Is there a complete gap above band 4 of a tetragonal lattice with space group P42₁2?

An atom in the infinite continuum has H = −∇² + V with

V = 0.8 cos z + 0.6 (cos x sin z − cos y sin z) − 0.3 (sin 2x sin y + sin x sin 2y).

The coordinates are the phases bᵢ·r of the cell's reciprocal basis, so ∇² = ∂x² + ∂y² + 0.75∂z², with energies in units of ħ²b₁²/2m. Reciprocal vectors G = (h, j, l) have integer entries, and |G|² = h² + j² + 0.75l². Bound Δ = min E₅(k) − max E₄(k), over the whole Brillouin zone of the primitive cell.

Bounds are rounded outwards (lower ones down, upper ones up), and squared distances are rounded up. Percentages and bounds on Δ come from the printed numbers, unless marked “before rounding” or “by slope”.

Term by term V ≥ −(0.8×1 + 0.6×2 + 0.3×2) = −2.6, and subdividing the cell proves V ≥ v = −1.45. Treated as separate oscillators (uncertified), the wells give no gap above band 4, to the digits shown.

well at (in units of π) | per primitive cell | V | curvatures κ | quanta √(2κ) | lowest level
(1, 0, 0.69) | 2 | −1.44 | 0.499, 0.499, 1.08 | 0.999, 0.999, 1.47 | 0.29
(0.30, 0.30, 1) | 4 | −1.26 | 0.140, 1.38, 1.39 | 0.529, 1.66, 1.67 | 0.67

Symmetry and time reversal leave 1/16 of the zone, a polyhedron with corners Γ = (0, 0, 0), Z = (0, 0, 1/2), X = (1/2, 0, 0), R = (1/2, 0, 1/2), M = (1/2, 1/2, 0) and A = (1/2, 1/2, 1/2), where |k|² ≤ 11/16. Plane waves up to a cutoff give upper bounds. On the rest H(k) ≥ d(G) = (|G| − |k|max)² − 1.45. If every d exceeds 1.2, subtracting Σ V|G⟩⟨G|V/(d − 1.2) over them (Schur) gives a lower matrix, whose levels below 1.2 are lower bounds at every k. Where a coarse search puts the edges, the two matrices give:

G² up to | waves | least d | E₄ at (1/4, 0, 1/2) | E₅ at (1/4, 1/4, 1/2)
3 | 29 | (√4 − 0.829)² − 1.45 ≈ −0.1 | ≤ 0.758, no lower bound | ≤ 0.730, no lower bound
5.75 | 81 | (√6.75 − 0.829)² − 1.45 ≈ 1.7 | [0.657, 0.701] | [0.600, 0.649]
9.75 | 147 | (√10 − 0.829)² − 1.45 ≈ 4.0 | [0.6911, 0.6951] | [0.6375, 0.6403]
14.75 | 277 | (√15.75 − 0.829)² − 1.45 ≈ 8.4 | [0.693671, 0.693697] | [0.638918, 0.638959]

With 277 waves, the symmetry points and corners show that Δ ≤ 0.65 − 0.64 = 0.01:

k | levels for V = 0 | lower bands, roughly | E₄ | E₅
Γ | 0, 3/4 (×2), 1 (×4) | −0.40, 0.24, 0.62 | [0.619, 0.620] | [0.649, 0.650]
Z | 3/16 (×2), 19/16 (×8) | −0.38, 0.16, 0.64 | [0.640, 0.641] | [0.670, 0.671]
X | 1/4 (×2), 1 (×4) | −0.16, −0.16, 0.61 | [0.610, 0.612] | [0.849, 0.850]
R | 7/16 (×4), 23/16 (×8) | −0.15, −0.15, 0.52 | [0.522, 0.523] | [0.852, 0.853]
M | 1/2 (×4), 5/4 (×8) | 0.02, 0.02, 0.15 | [0.146, 0.147] | [1.073, 1.074]
A | 11/16 (×8) | 0.03, 0.03, 0.17 | [0.167, 0.168] | [0.880, 0.881]

In between, use that H(k) − |k|² is affine in k. Cut the domain into eight cells and freeze the four lowest states of each centre. Their top Ritz value is at least E₄ and convex in k, so the corners prove E₄ ≤ 0.931:

corners (worst 6 cells) | top Ritz value there
Γ, X, R, (1/4, 1/4, 1/4) | 0.760, 0.882, 0.931, 0.730
Γ, X, (1/4, 1/4, 0), (1/4, 1/4, 1/4) | 0.722, 0.927, 0.769, 0.739
(1/4, 1/4, 1/4), Z, R, A | 0.660, 0.747, 0.923, 0.903
(1/4, 0, 1/4), Z, R, (1/4, 1/4, 1/4) | 0.734, 0.714, 0.912, 0.687
(1/4, 1/4, 1/4), X, M, A | 0.668, 0.797, 0.189, 0.269
(1/4, 1/4, 1/4), X, R, A | 0.673, 0.787, 0.712, 0.294

For E₅, cut the domain afresh, and in each cell add to the lower matrix a large multiple of the projector on the centre's four lowest states. That has rank four, so the least eigenvalue μ is still at most E₅. For any point c, μ − |k − c|² is concave in k, so its least value at the corners bounds the whole cell. With rounded entries this gives E₅ ≥ 0.436:

corners (worst 6 cells) | μ there | c | squared distance to c | least difference
Γ, Z, R, (1/4, 1/4, 1/4) | 0.627, 0.652, 0.495, 0.642 | (0.33, 0, 0.33) | 0.191, 0.131, 0.051, 0.074 | 0.436
Γ, X, M, (1/4, 1/4, 1/4) | 0.502, 0.750, 0.970, 0.622 | (0.04, 0.04, 0.04) | 0.005, 0.215, 0.425, 0.122 | 0.497
(1/4, 1/4, 1/4), Z, R, (1/4, 1/4, 1/2) | 0.636, 0.653, 0.517, 0.637 | (0.39, 0, 0.5) | 0.129, 0.153, 0.013, 0.083 | 0.500
(1/4, 0, 1/4), X, R, (1/4, 1/4, 1/4) | 0.709, 0.808, 0.774, 0.535 | (1/4, 1/4, 1/4) | 0.063, 0.172, 0.172, 0 | 0.535
Γ, X, (1/4, 0, 1/4), (1/4, 1/4, 1/4) | 0.621, 0.622, 0.788, 0.639 | (0.25, 0.03, 0.03) | 0.065, 0.065, 0.038, 0.085 | 0.554
(1/4, 1/4, 1/4), (1/4, 1/4, 1/2), R, A | 0.613, 0.574, 0.692, 0.823 | (0.26, 0.24, 0.48) | 0.040, 0.001, 0.116, 0.126 | 0.573

Conversely, E₄ ≥ 0.7112 at (11/32, 1/32, 0) and E₅ ≤ 0.5973 at about (0.270, 0.268, 0.500), both found by the bisection below, so Δ ≤ −0.1139. The slack is the distance to that, as a share of its size. Now bisect the worst cell repeatedly, each half keeping its parent's bound if that is better. Here the corner values and distances aren't rounded. For comparison, the last column uses only that √(E + 1.45) has slope at most 1 in k, with at least as many cells.

cells | max E₄ ≤ | min E₅ ≥ | Δ ≥ | slack | time | Δ ≥, by slope
3 + 3 | 1.443 | 0.096 | −1.347 | 1083% | 0.4 s | −2.566
8 + 8 | 0.931 | 0.441 | −0.490 | 330% | 1.5 s | −2.008
40 + 40 | 0.777 | 0.579 | −0.198 | 74% | 10 s | −1.097
200 + 200 | 0.731 | 0.595 | −0.136 | 19% | 53 s | −0.586
800 + 800 | 0.7156 | 0.5962 | −0.1194 | 4.8% | 210 s | −0.352

So −0.1194 ≤ Δ ≤ −0.1139, and the bands overlap. Before rounding, the cutoff's uncertainty in the two levels behind the upper bound makes up 1.1% of this interval. Discarding the cells whose bounds rule them out puts the minimum within 0.23 of (0.27, 0.268, 0.5), up to symmetry. The symmetry points and corners alone overestimate Δ by at least 0.649 − 0.641 + 0.1139 = 0.1219.

The same proof at other depths gives:

V scaled by | max E₄ | min E₅ | Δ
0.5 | [0.975, 0.989] | [0.668, 0.676] | [−0.321, −0.299]
1 | [0.7112, 0.7156] | [0.5962, 0.5973] | [−0.1194, −0.1139]
1.5 | [0.406, 0.423] | [0.331, 0.340] | [−0.092, −0.066]
2 | [0.036, 0.052] | [−0.016, −0.007] | [−0.068, −0.043]